Building a superpotential for a double Gaussian well, one function at a time

In the continuum in three dimensions, H = −∇² + V(r) (ħ = 1, mass ½), with V(r) = −50e^(−r²) + 100e^(−4r²). Bound the lowest level E with ℓ = 0 and with ℓ = 1 by factorizing H. Errors are relative to the binding energy.

Bounds are rounded outwards (lower ones down, upper ones up). Errors come from the printed numbers, unless stated otherwise.

For ℓ = 0 and any φ(r), let A = d/dr − 1/r + φ. On reduced radial functions H = A†A + L, where L = V + φ′ + 2φ/r − φ², so E ≥ inf L (Barta), as A†A ≥ 0. If the solution of Au = 0 has a finite norm and energy, it gives the upper bound ⟨L⟩. Maximizing inf L is a convex problem. Of 27 candidate terms, each step adds the one that does best and can be rounded and proved in interval arithmetic, with near ties going to the shorter formula. A few of the others, picked by rank, are compared with it, using unrounded and uncertified optima. The tables give each step's bounds, L at a few radii, and the time to round and prove the lower bound. Errors are measured from the middle of the node count's interval.

1. Alone, r/√(4 + r²) leaves an error of 59%. Using r/(4 + r²) instead would make it about the same, and using r e^(−0.25r²) instead would make it 1.1 times as large. With φ = 4r/√(4 + r²), L = 12/√(4 + r²) − 16r²/(4 + r²) − 4r²/(4 + r²)^(3/2) − 50e^(−r²) + 100e^(−4r²) ≥ −16, tightest at r ≈ 0.87 and ∞. Here u = r exp(−4√(4 + r²)).
2. Adding r e^(−4r²) removes 64% of the error. That gain would be 29% as large with r e^(−5r), under 1% with 1/√r and under 1% with a constant. With φ = 3.4r/√(4 + r²) − 18r e^(−4r²), L = 10.2/√(4 + r²) − 11.56r²/(4 + r²) − 3.4r²/(4 + r²)^(3/2) − 50e^(−r²) + 46e^(−4r²) + 144r²e^(−4r²) + 122.4r²e^(−4r²)/√(4 + r²) − 324r²e^(−8r²) ≥ −12.2, tightest at r ≈ 0.95. Here u = r exp(−3.4√(4 + r²) − 2.25e^(−4r²)).

A validated node count gives −10.049 < E < −10.048.
step | lower | error | upper | error | L(0.4) | L(0.71) | L(0.96) | L(1.3) | L(2) | time
1 | −16 | 59% | −5.5 | 45% | 15.3 | −13.2 | −15.3 | −9.3 | −5.4 | 30 ms
2 | −12.2 | 21% | −9.49 | 5.6% | −11.1 | −10.1 | −12.2 | −8.4 | −3.7 | 60 ms

For ℓ = 1, L = V + φ′ + 4φ/r − φ².

1. Alone, r/(4 + r²) leaves an error of 55%. Using r e^(−0.25r²) instead would make it about the same, and using r e^(−0.5r) instead would make it 1.1 times as large. With φ = 13r/(4 + r²), L = 65/(4 + r²) − 195r²/(4 + r²)² − 50e^(−r²) + 100e^(−4r²) ≥ −11.68, tightest at r ≈ 0.92. Here u = r² (4 + r²)^(−13/2).
2. Adding r e^(−4r²) removes 56% of the error. That gain would be 80% as large with r/√(0.04 + r²). With φ = 13r/(4 + r²) − 14r e^(−4r²), L = 65/(4 + r²) − 195r²/(4 + r²)² − 50e^(−r²) + 30e^(−4r²) + 112r²e^(−4r²) + 364r²e^(−4r²)/(4 + r²) − 196r²e^(−8r²) ≥ −9.36, tightest at r ≈ 1.0. Here u = r² (4 + r²)^(−13/2) exp(−1.75e^(−4r²)).
3. Adding r/(0.25 + r²) removes 45% of the error. That gain would be 88% as large with r/√(0.25 + r²). With φ = 17.8r/(4 + r²) − 9.6r e^(−4r²) − 1.58r/(0.25 + r²), L = −7.9/(0.25 + r²) + 89/(4 + r²) + 0.6636r²/(0.25 + r²)² + 56.248r²/((0.25 + r²)(4 + r²)) − 352.44r²/(4 + r²)² − 50e^(−r²) + 52e^(−4r²) + 76.8r²e^(−4r²) − 30.336r²e^(−4r²)/(0.25 + r²) + 341.76r²e^(−4r²)/(4 + r²) − 92.16r²e^(−8r²) ≥ −8.53, tightest at r ≈ 0.96 and 2.9.

A validated node count gives −7.5306 < E < −7.5305.
step | lower | error | upper | error | L(0.4) | L(0.76) | L(1) | L(1.3) | L(2) | time
1 | −11.68 | 55% | −5.53 | 27% | 23.94 | −9.32 | −11.36 | −7.87 | −4.98 | 20 ms
2 | −9.36 | 24% | −7.42 | 1.5% | −4.85 | −6.40 | −9.33 | −7.60 | −4.98 | 50 ms
3 | −8.53 | 13% | −7.500 | 0.41% | −7.34 | −7.53 | −8.45 | −6.85 | −6.91 | 0.1 s

At step 3 the dual optimum (uncertified), the lowest-energy distribution that these terms can't rule out, puts probabilities 0.029, 0.838 and 0.133 at r ≈ 0.236, 0.963 and 2.90. Its ⟨r⟩ ≈ 1.20 and ⟨V⟩ ≈ −13.6 compare with the true 1.05 and −13.4.

These factorizations alone put the excitation energy between 0.9 and 4.7.